Ranking seven arrangements of Li₂H₂⁶⁺ at R = 0.8 bohr

Two electrons move in the continuum around fixed charges Z = 3, 3, 1 and 1. In atomic units Ĥ is the sum of h = −∇²/2 − ΣZ/r for each electron and the Coulomb energies among the electrons and among the centres. With R = 0.8, the shapes are:
(a) H(1), Li(1), Li(2) and H(2) lie on a line in that order, with spacing R (D∞h)
(b) Li(1), H(1), H(2) and Li(2) lie on a line in that order, with spacing R (D∞h)
(c) Li(1), H(1), Li(2) and H(2) lie on a line in that order, with spacing R (C∞v)
(d) Li(1), Li(2), H(1) and H(2) lie on a line in that order, with spacing R (C∞v)
(e) Li(1), H(1), Li(2) and H(2) go round a square of side R (D2h, in the xy plane, with Li(1) at (0.57, 0, 0) and H(1) at (0, 0.57, 0))
(f) H(1), Li(1), H(2) and Li(2) go round a rhombus of side R, whose angle at H(1) is 60° (D2h, in the xy plane, with H(1) at (0.69, 0, 0) and Li(1) at (0, 0.40, 0))
(g) Li(1), H(1), Li(2) and H(2) go round a rhombus of side R, whose angle at Li(1) is 60° (D2h, in the xy plane, with Li(1) at (0.69, 0, 0) and H(1) at (0, 0.40, 0))
How are their lowest singlets and triplets ordered?

Bounds are rounded outwards (lower ones down, upper ones up). Widths come from the printed bounds.

Each shape's own Coulomb energy, and certified bounds on its lowest one-electron levels, are:

shape | centres' energy | lower bounds on the levels of h
(a) | 2·3/0.8 + 9/0.8 + 2·3/1.6 + 1/2.4 ≈ 22.917 | 1σg −10.897, 1σu −8.218, 1πu −5.144
(b) | 1/0.8 + 2·3/0.8 + 2·3/1.6 + 9/2.4 = 16.25 | 1σg −7.870, 1σu −7.661, 2σg −5.315
(c) | 3·3/0.8 + 1/1.6 + 9/1.6 + 3/2.4 = 18.75 | 1σ −9.008, 2σ −8.041, 3σ −5.010
(d) | 1/0.8 + 3/0.8 + 9/0.8 + 2·3/1.6 + 3/2.4 = 21.25 | 1σ −10.584, 2σ −7.766, 3σ −5.081
(e) | 4·3/0.8 + 1/1.1314 + 9/1.1314 ≈ 23.839 | 1ag −10.532, 1b₃u −8.653, 1b₂u −5.980
(f) | 4·3/0.8 + 9/0.8 + 1/1.386 ≈ 26.972 | 1ag −11.791, 1b₂u −8.470, 1b₃u −6.477
(g) | 1/0.8 + 4·3/0.8 + 9/1.3856 ≈ 22.745 | 1ag −9.995, 1b₃u −8.634, 1b₂u −5.520

The electrons' repulsion is positive, so filling those levels gives a lower bound, called bare. Bazley's bound restores part of the repulsion, by the Cauchy–Schwarz inequality 1/r₁₂ ≥ (Q r₁₂ Q)⁻¹ on a set Q of orbital pairs. Correlated Gaussians give the upper bound. If that lies below Bazley's bound ρ on the next level of the same symmetry (or a later one, if several are treated together), their residual, weighted by the inverse kinetic energy, gives a third lower bound (Temple and Lehmann). The lowest singlet has no node and so is totally symmetric, while for other spins the lower bounds are taken over every symmetry and Gaussians are tried in the likeliest. The leading configurations' weights are uncertified. Energies below include the centres' own, unrounded. Each enclosure's width is divided by the difference between the table's highest and lowest upper bounds, and braces group overlapping enclosures.

singlet | lowest found | bare | Bazley | best enclosure | width
(a) | ¹Σg⁺ (1σg)² 98% | 1.122 | 2.704 | [2.80625804, 2.80626250] | 0.00011%
(b) | ¹Σg⁺ (1σg)² 67% | 0.510 | 1.161 | [1.1679553, 1.1679890] | 0.00085%
(c) | ¹Σ⁺ (1σ)² 77% | 0.734 | 1.974 | [2.020609, 2.021120] | 0.013%
(d) | ¹Σ⁺ (1σ)² 98% | 0.082 | 1.691 | [1.7908169, 1.7908736] | 0.0014%
(e) | ¹Ag (1ag)² 97% | 2.774 | 4.170 | [4.228585, 4.228616] | 0.00078%
(f) | ¹Ag (1ag)² 98% | 3.389 | 5.051 | [5.1377390, 5.1377748] | 0.00090%
(g) | ¹Ag (1ag)² 96% | 2.755 | 4.006 | [4.089055, 4.089084] | 0.00073%

So (b) < (d) < (c) < (a) < (g) < (e) < (f), with (b) the lowest of these by at least 0.6228279. Of 21 comparisons with the upper bounds, the bare bounds settle 10, Bazley's 21 and the best 21. Without the centres' energy the order is (f) < (a) < (e) < (d) < (g) < (c) < (b).

triplet | lowest found | bare | Bazley | best enclosure | width
(a) | ³Σu⁺ 1σg 1σu over 99% | 3.801 | 4.835 | [4.86133881, 4.86134847] | 0.00015%
(b) | ³Σu⁺ 1σg 1σu over 99% | 0.719 | 1.199 | [1.20319384, 1.20319982] | 0.000090%
(c) | ³Σ⁺ 1σ 2σ over 99% | 1.701 | 2.392 | [2.4054644, 2.4055228] | 0.00088%
(d) | ³Σ⁺ 1σ 2σ over 99% | 2.900 | 3.941 | [3.9619853, 3.9620777] | 0.0014%
(e) | ³B₃u 1ag 1b₃u over 99% | 4.653 | 5.592 | [5.6048826, 5.6049140] | 0.00047%
(f) | ³B₂u 1ag 1b₂u over 99% | 6.710 | 7.833 | [7.8547505, 7.8547991] | 0.00073%
(g) | ³B₃u 1ag 1b₃u over 99% | 4.116 | 4.942 | [4.9779572, 4.9779841] | 0.00040%

So (b) < (c) < (d) < (a) < (g) < (e) < (f), with (b) the lowest of these by at least 1.20226458. Of 21 comparisons with the upper bounds, the bare bounds settle 17, Bazley's 21 and the best 21. Without the centres' energy the order is (f) < (e) < (a) < (g) < (d) < (c) < (b).